Is there a gap in a qubit chain with the moves 001 ↔ 110 and 101 ↔ 111?

Each site of an infinite chain has the states |0⟩, |1⟩, and H = Σhᵢ, where hᵢ acts on 3 consecutive sites as 2P₁ + P₂ + P₃, with orthogonal projectors on
P₁: 2|001⟩ + 3|110⟩
P₂: 2|101⟩ − |111⟩
P₃: the span of |010⟩, |011⟩, |100⟩
Bound Δ, the infimum of the positive spectrum over all finite defects and domain walls between zero-energy states.

All bounds are rounded outwards (lower ones down, upper ones up). The percentage width comes from the printed bounds, as does the percentage after “at least”, which is rounded down.

Up to period 3, the repeating pattern on which no term acts is 0.

Upper bounds. H maps a finite defect in such patterns only to other shapes and positions of it, and any positive level among these is at least Δ (z is the Bloch phase per step, tried at ±1). A search of hundreds of defects for low levels gave this example:
- …000 10000011 000… reaches more than 1000 shapes. Keeping 3, 10, 40, 200, 1000 of them, always adding the narrowest neighbour (widths up to 8, 8, 8, 9, 11), and minimizing ⟨H²⟩/⟨H⟩, which ignores zero modes, gives Δ ≤ 6.44, 6.36, 2.11, 2.10, 2.10, the last at z = −1.

On 4 sites, h₁+h₂ splits the strings on which it acts into connected classes:
0001 0110: [[8,12], [12,31]]/13, characteristic polynomial 13x² − 39x + 8, eigenvalues (39 − √1105)/26, (39 + √1105)/26
0010 1100: [[21,12], [12,31]]/13, eigenvalues 1, 3
0011 1011 1101 1111: [[105,0,60,0], [0,117,0,−26], [60,0,142,−26], [0,−26,−26,26]]/65, characteristic polynomial (x − 1)(325x³ − 1625x² + 2092x − 336), eigenvalues 0.187, 1, 1.90, 2.91
0100: 2
0101 0111: [[9,−2], [−2,6]]/5, eigenvalues 1, 2
1000: 1
1001 1010 1110: [[105,0,60], [0,117,−26], [60,−26,103]]/65, characteristic polynomial 65x³ − 325x² + 475x − 183, eigenvalues 0.606, 1.77, 2.62

On 5 sites, h₁+h₂+h₃ has these classes:
the 15 strings connected to 00001: eigenvalues 0.264, 0.322, 0.926, 1.19, …
00010 01100: [[21,12], [12,44]]/13, characteristic polynomial 13x² − 65x + 60, eigenvalues (65 − √1105)/26, (65 + √1105)/26
00011 01011 01101 01111: [[105,0,60,0], [0,182,0,−26], [60,0,207,−26], [0,−26,−26,91]]/65, characteristic polynomial 325x⁴ − 2925x³ + 9117x² − 11495x + 5010, eigenvalues 1.05, 1.38, 2.90, 3.67
00100 11000: [[34,12], [12,31]]/13, characteristic polynomial 13x² − 65x + 70, eigenvalues (65 − 3√65)/26, (65 + 3√65)/26
01000: 2
01001 01010 01110 (and 1 more with this spectrum): [[170,0,60], [0,182,−26], [60,−26,168]]/65, characteristic polynomial 65x³ − 520x² + 1320x − 1048, eigenvalues 1.61, 2.77, 3.62
10000: 1

A short certificate, checked exactly, is M = 0.2{h₁,h₂} + {h₂,h₃} − 0.2{h₃,h₄} + 0.15{h₁,h₃} + 0.85{h₂,h₄} + {h₁,h₄} + ΣᵢΣ_P aᵢ(P) g(P) Pᵢ ≥ 0, where h = Σg(P) P:
projector | g | a₁, a₂, a₃, a₄ | g − Σa
P₁ | 2 | 0.3, 0, 0.75, 0.19 | 0.76
P₂ | 1 | 0, −0.55, 0.5, 0.29 | 0.76
P₃ | 1 | 0.01, −0.1, 0.1, 0.23 | 0.76
The anticommutators have total weight 1 at each distance up to 3, as in H², and farther terms commute and have products ≥ 0. So the translates of M add up to at most H² − 0.76H, and Δ ≥ 0.76.

Lower bounds. Let εₘ be the least nonzero level of m consecutive terms with open ends. Terms more than 2 apart commute, so their products are ≥ 0, and ‖h‖ ≤ 2. Squaring the block and adding its translates, as Knabe did, then gives Δ ≥ (mεₘ − 2² × 2)/(m − 2), which no length below makes positive. More flexibly, a semidefinite program makes Σᵢⱼhᵢhⱼ/(m − |i − j|) − γΣhᵢ/m + Y⊗1 − 1⊗Y ≥ 0 on the block, where Y acts on the excited states of m − 1 terms, within each class of strings that they connect. Over all translates Y cancels and only distant products are missing, so H² ≥ γH and Δ ≥ γ.
m | largest matrix | εₘ ≥ | in the class of | unknowns in Y | γ | seconds
3 | 15 | 0.2644 | 00001 | 27 | 0.613 | 0.04
4 | 36 | 0.2749 | 000001 | 150 | 0.913 | 0.07
5 | 79 | 0.2776 | 0000001 | 806 | 1.20 | 0.3
6 | 164 | 0.2778 | 00000001 | 3846 | 1.47 | 9.6
7 | 335 | 0.2779 | 000000001 | – | not run | 0.07

What mattered at m = 5. Each version of that inequality is limited by a worst block state (uncertified), whose products at distance 0, 1, … add up to about the best γ, in units of its energy. With Y = 0 it has <1, 1, 14, 39, 46% of its energy on successive terms, whereas Y forces equal shares.
version | % of its energy in the leading parts of h | products by distance | γ
Y = 0 | P₁: 59, P₃: 40, P₂: 1 | 1.588, −0.937, −0.937, 0.062, 0.025 | none
no products beyond distance 2 | P₂: 60, P₃: 23, P₁: 17 | 1.173, −0.985, 0.454 | 0.642
full | P₂: 61, P₃: 21, P₁: 18 | 1.178, −1.024, 0.513, 0.305, 0.231 | 1.20

So 1.47 ≤ Δ ≤ 2.10, a width of 30% of the upper bound. The level ε₇ ≤ 0.2780, with ≈0, ≈0, 1, 2, 12, 43, 42% of its energy on successive terms, lies at least 81% below Δ: the ends put it inside the bulk gap.